O(3) quantum rotors on the square bilayer

Each site of the infinite square bilayer (one layer directly above the other) has a unit vector n with 3 components, whose squared angular momentum L² has levels l(l + 1). A site has 4 in-plane bonds and 1 interlayer bond.
H = ½ Σ L_i² − 2 Σ_in-plane n_i·n_j − Σ_interlayer n_i·n_j.
Bound the ground-state energy per site, e.

Bounds are rounded outwards (lower ones down, upper ones up). Gaps come from the printed bounds.

Write the coupling as −(9/2)n·γn, where the matrix γ has 2/9 on in-plane bonds and 1/9 on interlayer bonds. Then −1 ≤ γ ≤ 1, and dropping L² gives e ≥ −9/2. Next give each bond the share |γ_ij| of its ends' kinetic energy. Its ground state is rotation invariant, and there it is |γ_ij| times the pendulum L² − 9 cos θ, with cos θ = n_i·n_j, which is tridiagonal on the zonal harmonics C_l, since cos θ C_l = ((l + 1)C_(l+1) + l C_(l−1))/(2l + 1). Its off-diagonal entries are negative, so putting any positive numbers in place of the C_l bounds it by the least ratio of a row's value to its C_l. Successive ratios C_l/C_(l−1) = 0.587, 0.361, 0.238, 0.198, 1, 1, … give at least −5.283. The shares add up to ½ per site, so e ≥ −2.642.

Completing a square gives L_i² ≥ div F_i − F_i² for any tangent field F_i. For a matrix B = b(γ), let F_i be the part of (Bn)_i tangent to the sphere, and s = n_i·(Bn)_i. Then L_i² ≥ 2(B_ii − s) + s² − (Bn)_i², and s² − 2s ≥ −1. What is left of H is a quadratic form in unit vectors, which its extreme eigenvalue bounds, so
e ≥ tr b − 1/2 − ½ max(b² + 9γ),
with the trace taken per site and the maximum over −1 ≤ γ ≤ 1. Closed walks, with steps u = 2/9 and v = 1/9, give tr γ² = 4u² + v² = 17/81, tr γ⁴ = 36u⁴ + 24u²v² + v⁴ = 673/6561 and tr γ⁶ = 400u⁶ + 540u⁴v² + 60u²v⁴ + v⁶ ≈ 0.0649, while tr γ = tr γ³ = tr γ⁵ = 0.
b = 2.43 − 1.85γ has tr b = 2.43 and b² + 9γ = 5.9049 + 0.009γ + 3.4225γ² ≤ 9.337, so e ≥ −2.739.
b = 2.98 − 1.77γ − 0.97γ² has tr b ≈ 2.77642 and b² + 9γ = 8.8804 − 1.5492γ − 2.6483γ² + 3.4338γ³ + 0.9409γ⁴ ≤ 9.059, so e ≥ −2.254.
b = 3 − 1.5γ − 0.82γ² − 0.56γ³ has tr b ≈ 2.82790 and b² + 9γ = 9 − 2.67γ² − 0.9γ³ + 2.3524γ⁴ + 0.9184γ⁵ + 0.3136γ⁶ ≤ 9.015, so e ≥ −2.180.
The spherical model's b = √(9 − 9γ) has tr b ≥ 2.8996 by Gauss quadrature, so e ≥ −2.101, which is the spin-wave energy less 1/2.

From above, independent rotors with |ψ|² = exp(κ cos θ) have ⟨cos θ⟩ = m(κ) = coth κ − 1/κ and energy ¼κm − (9/2)m². At κ = 5.4, m = 0.81486 and e ≤ −1.887. If |ψ|² is the distribution of the directions of correlated Gaussian vectors, the bound is only −1.384.

The table collects the lower bounds, by the degree of b. Gaps to −1.887 are relative to the best trial state's |e|, 1.887.
method | e ≥ | gap | seconds
single bonds | −2.642 | 40% | –
degree 1 | −2.739 | 45% | 0.006
degree 2 | −2.254 | 19% | 0.009
degree 3 | −2.180 | 16% | 0.007
degree 5 | −2.123 | 13% | 0.02
degree 8 | −2.107 | 12% | 0.07
square root | −2.101 | 11% | 0.1
So −2.101 ≤ e ≤ −1.887. Second-order perturbation theory gives −(2 × 4 + 1/2 × 1)/6 ≈ −1.417, above a trial state. Spin waves give −9/2 + 2.900 ≈ −1.60, above a trial state.

With N components, the coupling scaled as N(N − 1), and the better lower bound's gap relative to the size of the upper bound:
N | factor | e ≥ (bonds) | e ≥ (square root) | e ≤ | state | gap
2 | 1/3 | −0.922 | −0.788 | −0.693 | product | 14%
5 | 10/3 | −8.51 | −6.42 | −5.84 | product | 9.9%
9 | 12 | −29.97 | −21.83 | −20.03 | product | 9.0%
16 | 40 | −98.78 | −70.59 | −65.70 | Gaussian | 7.4%
32 | 496/3 | −405.45 | −286.23 | −276.25 | Gaussian | 3.6%